The bottom of a frustrated band on an infinite decorated chain of three sites per cell

The operator cᵢ† puts a particle on site i. H is the sum of h over all shifts of the site numbers by multiples of 3. Enclose the lowest one-particle energy E₀ for
  (a) h = (−c₁†c₃ − c₂†c₃ + c₂†c₅ + c₃†c₄ + c₃†c₅ − c₃†c₆ + h.c.) + 2c₃†c₃
  (b) h = (c₁†c₃ − 2c₂†c₃ − 2c₂†c₅ + 2c₃†c₄ + c₃†c₅ − 2c₃†c₆ + h.c.) − c₁†c₁ − c₂†c₂ + 2c₃†c₃
  (c) h = (2c₁†c₃ − c₂†c₃ + c₂†c₅ + c₃†c₄ − c₃†c₅ − c₃†c₆ + h.c.)
  (d) h = (c₁†c₃ + c₂†c₃ − c₂†c₅ − c₃†c₄ − c₃†c₅ − c₃†c₆ + h.c.) + 2c₁†c₁ + c₂†c₂ + c₃†c₃

Bounds, including intermediate ones, are rounded outwards (lower ones down, upper ones up). Percentages come from the rounded numbers as printed.

(a) For amplitudes that gain a phase z = exp(ik) per cell, H becomes
  [0, 0, −1 + z⁻¹]
  [0, z + z⁻¹, −1 + z⁻¹]
  [−1 + z, −1 + z, 2 − z − z⁻¹]
Making every hopping negative can only lower E₀, as replacing ψ by |ψ| shows. The least ratio Hψ/ψ of any positive ψ is then a lower bound (Barta). With all hoppings negative and z = 1, (3, 6, 5) goes to (−10, −22, −18), so E₀ ≥ −11/3 ≥ −3.67.

With the true signs, and x = cos k in [−1, 1], the leading minors of H + 2.8 are
  2.8
  5.6x + 7.84 ≥ 2.24, least at x = −1
  −7.2x² + 18.4x + 26.432 ≥ 0.832, least at x = −1
The last is never negative and the others are positive, so by Sylvester's criterion E₀ ≥ −2.8. But det(H + 2.7) = −6.8x² + 17.6x + 23.463 is −0.937 at x = −1, so a level lies below −2.7.

Hence −2.8 ≤ E₀ ≤ −2.7, a gap of 3.0% of the upper bound's depth below the spectrum's mean (at 2/3). Numerically (uncertified) E₀ ≈ −2.7544, so the upper bound has 54% of the slack.

(b) Now H(z) is
  [−1, 0, 1 + 2z⁻¹]
  [0, −1 − 2z − 2z⁻¹, −2 + z⁻¹]
  [1 + 2z, −2 + z, 2 − 2z − 2z⁻¹]
With all hoppings negative and z = 1, (2, 5, 4) goes to (−14, −37, −29), so E₀ ≥ −37/5 = −7.4.

With the true signs, the leading minors of H + 5.7 are
  4.7
  −18.8x + 22.09 ≥ 3.29, least at x = 1
  91.2x² − 213.12x + 123.093 ≥ 1.173, least at x = 1
So E₀ ≥ −5.7. But det(H + 5.6) = 89.6x² − 204.48x + 114.816 is −0.064 at x = 1, so a level lies below −5.6.

Hence −5.7 ≤ E₀ ≤ −5.6, a gap of 1.8% of the upper bound's depth below the spectrum's mean (at 0). Numerically E₀ ≈ −5.6056, so the lower bound has 94% of the slack.

(c) Now H(z) is
  [0, 0, 2 + z⁻¹]
  [0, z + z⁻¹, −1 − z⁻¹]
  [2 + z, −1 − z, −z − z⁻¹]
With all hoppings negative and z = 1, (5, 5, 8) goes to (−24, −26, −41), so E₀ ≥ −26/5 = −5.2.

With the true signs, the leading minors of H + 4.6 are
  4.6
  9.2x + 21.16 ≥ 11.96, least at x = −1
  −26.4x² − 37.6x + 65.136 ≥ 1.136, least at x = 1
So E₀ ≥ −4.6. But det(H + 4.5) = −26x² − 37x + 59.625 is −3.375 at x = 1, so a level lies below −4.5.

Hence −4.6 ≤ E₀ ≤ −4.5, a gap of 2.2% of the upper bound's depth below the spectrum's mean (at 0). Numerically E₀ ≈ −4.5754, so the upper bound has 75% of the slack.

(d) Now H(z) is
  [2, 0, 1 − z⁻¹]
  [0, 1 − z − z⁻¹, 1 − z⁻¹]
  [1 − z, 1 − z, 1 − z − z⁻¹]
With all hoppings negative and z = 1, (2, 4, 5) goes to (−6, −14, −17), so E₀ ≥ −7/2 = −3.5.

With the true signs, the leading minors of H + 1.3 are
  3.3
  −6.6x + 7.59 ≥ 0.99, least at x = 1
  9.2x² − 15.16x + 6.257 ≥ 0.0117, least at x ≈ 0.824
So E₀ ≥ −1.3. But det(H + 1.2) = 8.8x² − 13.36x + 4.688 is −0.368 at x = 0.8, so a level lies below −1.2.

Hence −1.3 ≤ E₀ ≤ −1.2, a gap of 3.9% of the upper bound's depth below the spectrum's mean (at 4/3). Numerically E₀ ≈ −1.2971, so the upper bound has 97% of the slack.